Free energy of the six-state clock antiferromagnet on the hyperkagome lattice

The infinite hyperkagome lattice has sites A to F in each cell (x,y,z). The bonds are A–B(1,0,0), A–C, A–D, A–F(0,0,−1), B–C, B–E, B–F(−1,0,−1), C–D, C–E, D–E(0,−1,0), D–F, E–F(0,1,0) and their translates, where a bare letter means cell 0. Each site has an angle θ of 0 to 5 times 60°, and cᵢⱼ = 2cos(θᵢ − θⱼ). The Boltzmann weight has a factor (3/4)^cᵢⱼ for each bond. Z sums these weights on a box of N sites with free boundaries. Bound p = lim (ln Z)/N, which is −βf per site.

Bounds are rounded outwards (lower ones down, upper ones up). Gaps and percentages come from the printed numbers.

The best product state found is uniform. Its mean log weight is zero, so its entropy gives p ≥ 1.7917 (Gibbs–Bogoliubov).

Order the sites by z, then y, then x, then letter, and write the weight as a product of one factor W per site, which depends on that site and on a few earlier ones, its shield. Summing over the last site turns its W into a number R(shield), and so on backwards, so each site multiplies Z by between min R and max R. Moving a positive factor from some sites in one W to their translates in another leaves p unchanged, and can make R more even. Each site is numbered 0, and its shield 1, 2, … is the first k of its list, but always includes those before the semicolon, with which it interacts.
A: F(0,0,−1); E(0,−1,0), A(−1,0,0), F(−1,0,−1), E(1,−1,0)
B: A(−1,0,0), F(−1,0,−1); A, E(0,−1,0), F(0,1,−1)
C: B, A; E(0,−1,0), F(0,1,−1), F(−1,1,−1)
D: C, A, E(0,−1,0); F(−1,0,0), F(−1,−1,0)
E: C, B; F(0,1,−1), F(−1,1,−1), E(−1,0,0)
F: D, E(0,−1,0); F(−1,0,0), F(−1,−1,0), E(1,−1,0)
Shield states are listed up to rotations and reflections of all the spins together.

With nothing moved, only the sites that interact with site 0 matter.
A: W = (3/4)^c₀₁, and R = 9/16 + 2×3/4 + 2×4/3 + 16/9 = 937/144 always.
B: W = (3/4)^(c₀₁ + c₀₂), so R(00) = 0.31641 + 2×0.56250 + 2×1.77778 + 3.16049 ≈ 8.157, R(01) = 2×0.422 + 2 + 2×2.370 = 7.584, R(02) = 2×0.750 + 0.563 + 2×1.333 + 1.778 = 6.507, R(03) = 6 = 6.000.
C: W = (3/4)^(c₀₁ + c₀₂), so R(00) = 0.31641 + 2×0.56250 + 2×1.77778 + 3.16049 ≈ 8.157, R(01) = 2×0.422 + 2 + 2×2.370 = 7.584, R(02) = 2×0.750 + 0.563 + 2×1.333 + 1.778 = 6.507, R(03) = 6 = 6.000.
D: W = (3/4)^(c₀₁ + c₀₂ + c₀₃), so R(000) = 0.18 + 2×0.42 + 2×2.37 + 5.62 = 11.38, R(001) = R(010) = R(011) = 0.24 + 0.32 + 1.33 + 4.21 + 3.16 + 0.75 = 10.01, R(002) = R(020) = R(022) = 2×0.422 + 2 + 2×2.370 = 7.584, R(012) = R(015) = R(021) = 2×0.56250 + 0.31641 + 2×1.77778 + 3.16049 ≈ 8.157, R(024) = 6 = 6.000, and otherwise R = 6.507.
E: W = (3/4)^(c₀₁ + c₀₂), so R(00) = 0.31641 + 2×0.56250 + 2×1.77778 + 3.16049 ≈ 8.157, R(01) = 2×0.422 + 2 + 2×2.370 = 7.584, R(02) = 2×0.750 + 0.563 + 2×1.333 + 1.778 = 6.507, R(03) = 6 = 6.000.
F: W = (3/4)^(c₀₁ + c₀₂), so R(00) = 0.31641 + 2×0.56250 + 2×1.77778 + 3.16049 ≈ 8.157, R(01) = 2×0.422 + 2 + 2×2.370 = 7.584, R(02) = 2×0.750 + 0.563 + 2×1.333 + 1.778 = 6.507, R(03) = 6 = 6.000.
Hence, rounding outwards, 937/144 × 6.000 × 6.000 × 6.000 × 6.000 × 6.000 ≤ e^(6p) ≤ 937/144 × 8.158 × 8.158 × 11.39 × 8.158 × 8.158, and 1.805 ≤ p ≤ 2.117.

At k = 1, move factors from 1,2 of B to 0,1 of A; 1,2 of D to 0,2 of C; 1,2 of E to 0,1 of C and 1,2 of F to 0,3 of D.
A: W = (3/4)^c₀₁ · (13/12)^c₀₁, and R = 0.66016 + 2×0.81250 + 2×1.23077 + 1.51479 ≈ 6.261 always.
B: W = (3/4)^(c₀₁ + c₀₂) · (12/13)^c₁₂, so R(00) = 0.270 + 2×0.479 + 2×1.515 + 2.693 = 6.951, R(01) = 2×0.3894 + 2×0.9231 + 2×2.1880 = 7.001, R(02) = 2×0.813 + 0.609 + 2×1.444 + 1.926 = 7.049, R(03) = 6×1.1736 ≈ 7.042.
C: W = (3/4)^(c₀₁ + c₀₂) · (10/9)^c₀₂ · (13/12)^c₀₁, so R(00) = 0.4584 + 2×0.6771 + 2×1.4769 + 2.1813 ≈ 6.948, R(01) = 0.550 + 0.564 + 1.026 + 1.818 + 1.772 + 0.975 = 6.705, R(02) = 0.792 + 0.677 + 0.855 + 1.262 + 1.477 + 1.170 = 6.233, R(03) = 0.9506 + 2×0.9750 + 2×1.0256 + 1.0519 ≈ 6.004.
D: W = (3/4)^(c₀₁ + c₀₂ + c₀₃) · (9/10)^c₁₂ · (13/12)^c₀₃, so R(000) = 8.332, R(001) = 7.572, R(002) = 6.179, R(003) = 0.388 + 2×0.561 + 2×1.170 + 1.690 = 5.540, R(010) = R(011) = 8.255, R(012) = R(015) = 7.092, R(013) = R(014) = 6.023, R(020) = R(022) = 7.963, R(021) = 2×0.6771 + 0.4126 + 2×1.8234 + 2.9922 ≈ 8.406, R(023) = R(025) = 7.115, R(024) = 6.709, and otherwise R = 7.730.
E: W = (3/4)^(c₀₁ + c₀₂) · (12/13)^c₁₂, so R(00) = 0.270 + 2×0.479 + 2×1.515 + 2.693 = 6.951, R(01) = 2×0.3894 + 2×0.9231 + 2×2.1880 = 7.001, R(02) = 2×0.813 + 0.609 + 2×1.444 + 1.926 = 7.049, R(03) = 6×1.1736 ≈ 7.042.
F: W = (3/4)^(c₀₁ + c₀₂) · (12/13)^c₁₂, so R(00) = 0.270 + 2×0.479 + 2×1.515 + 2.693 = 6.951, R(01) = 2×0.3894 + 2×0.9231 + 2×2.1880 = 7.001, R(02) = 2×0.813 + 0.609 + 2×1.444 + 1.926 = 7.049, R(03) = 6×1.1736 ≈ 7.042.
Hence, rounding outwards, 6.261 × 6.950 × 6.003 × 5.539 × 6.950 × 6.950 ≤ e^(6p) ≤ 6.262 × 7.050 × 6.948 × 8.406 × 7.050 × 7.050, and 1.859 ≤ p ≤ 1.961.

Next, arbitrary moved factors are optimized for each side separately, the lower one by a local search. The upper bound is then the Markov entropy decomposition, which replaces the entropy per site by that of a site given its shield. Gaps are relative to Δ = p − 1.7918, the gain over uniformly random states, which is 0.133 at the midpoint of the best bounds.
k | shield states | p ≥ | p ≤ | gap/Δ | time
1 | 37 | 1.888 | 1.954 | 50% | 0.1 s
2 | 40 | 1.890 | 1.954 | 48% | 0.1 s
3 | 120 | 1.917 | 1.933 | 12% | 0.2 s
4 | 672 | 1.9234 | 1.9269 | 2.6% | 0.5 s
5 | 3,936 | 1.9242 | 1.9263 | 1.6% | 3 s

The Bethe approximation, 1.9540, lies 21% of Δ above the best upper bound. At k = 3, the upper bound is 2.117 with nothing moved, no better with one-site factors and 1.933 with pairs, as with all factors.

The local distribution that attains the k = 5 upper bound has, uncertified, ⟨cᵢⱼ⟩ = −0.417, against 0 in the product state. With the weight (3/4)^(cᵢⱼ) changed to w^(cᵢⱼ), w = 5/7 gives p ≤ 1.9692 and w = 63/80 gives p ≤ 1.8880. As p is convex in ln w, with slope 2⟨cᵢⱼ⟩, chords to p ≥ 1.9242 prove −0.462 ≤ ⟨cᵢⱼ⟩ ≤ −0.370, averaged over bonds. For the entropy s = p − 2⟨cᵢⱼ⟩ ln(3/4) that means 1.658 ≤ s ≤ 1.714, out of ln 6 = 1.792.